Inner projections for two electrons on a sphere around a magnetic monopole, with screened Coulomb repulsion

Two electrons on a sphere that is pierced evenly by four flux quanta have H = ½(π₁² + π₂²) + V, with V = 8/(0.25r + r³) along the chord r, for unit radius. The π are kinetic momenta, every Landau level is kept, and there is no Zeeman term. E is the second level with total angular momentum 0, whose states are spatially symmetric.

Bounds are rounded outwards (lower ones down, upper ones up). Gaps come from the printed numbers.

Write the state as f(r) times the free state in the lowest Landau level. On f, H = 2 + K + V, and means ⟨…⟩ have the weight r⁹ on [0, 2]. Here Krᵏ = ¼k(k + 10) rᵏ − k(k + 8) rᵏ⁻², so Kr = −9/r + (11/4)r and Kr² = −20 + 6r². Its levels are 0, 6, 14, 24, … ⟨Krᵏ⟩ = 0 and ⟨r⟩ = 20/11 give ⟨r⁻¹⟩ = 5/9, ⟨r²⟩ = 10/3, ⟨r³⟩ = 80/13, ⟨r⁴⟩ = 80/7, ⟨r⁵⟩ = 64/3, ⟨r⁶⟩ = 40 and ⟨r⁷⟩ = 1280/17.

Schwarz's inequality gives V ≥ |g⟩⟨g|/⟨g²/V⟩ for any g. Choosing g = (K − ε)f makes this weaker repulsion solvable: it lifts as many of K's levels above ε as the quadratic form G = ⟨fg⟩ + ⟨g²/V⟩ has negative directions. Try f = 1 − (3/10)r², with Kf = 6 − (9/5)r² and 1/V = (0.25r + r³)/8:
⟨f²⟩ = ⟨1 − (3/5)r² + (9/100)r⁴⟩ = 1 − 2 + 36/35 = 1/35
⟨(0.25r + r³)f²⟩ = ⟨(1/4)r + (17/20)r³ − (231/400)r⁵ + (9/100)r⁷⟩ = 5/11 + 68/13 − 308/25 + 576/85 = 8617/60775.
So G = (8617/486200)(ε − 6)² − (1/35)(ε − 6), negative from 6.000 to 7.612. Hence E − 2 ≥ 7.612.

At ε = 8.037, one of two levels must be lifted:
f = 1 − 4.147r + 1.954r²
g = 37.323/r − 47.117 + 21.925189r − 3.980298r²
⟨fg⟩ ≈ −0.338034
⟨g²/V⟩ ≈ 0.337948.
G ≈ −0.000086 < 0, so E − 2 ≥ 8.037. Bazley's projection on 2, 3, 4, 8 and 16 of K's eigenfunctions gives 7.754, 8.007, 8.0355, 8.040593 and 8.040607182.

Building f from the first n of 1, r, r², …, with Rayleigh–Ritz in the same, encloses E − 2. Gaps are relative to V's shift of this level, about 2.04.
n | lower | upper | gap | time
3 | 8.0376 | 8.0414 | 0.19% | 10 ms
4 | 8.040573 | 8.040617 | 0.0022% | 10 ms
6 | 8.0406055 | 8.0406075 | 9.8×10⁻⁵% | 20 ms
8 | 8.0406071855 | 8.0406071945 | 4.4×10⁻⁷% | 30 ms
So 10.0406071855 ≤ E ≤ 10.0406071945.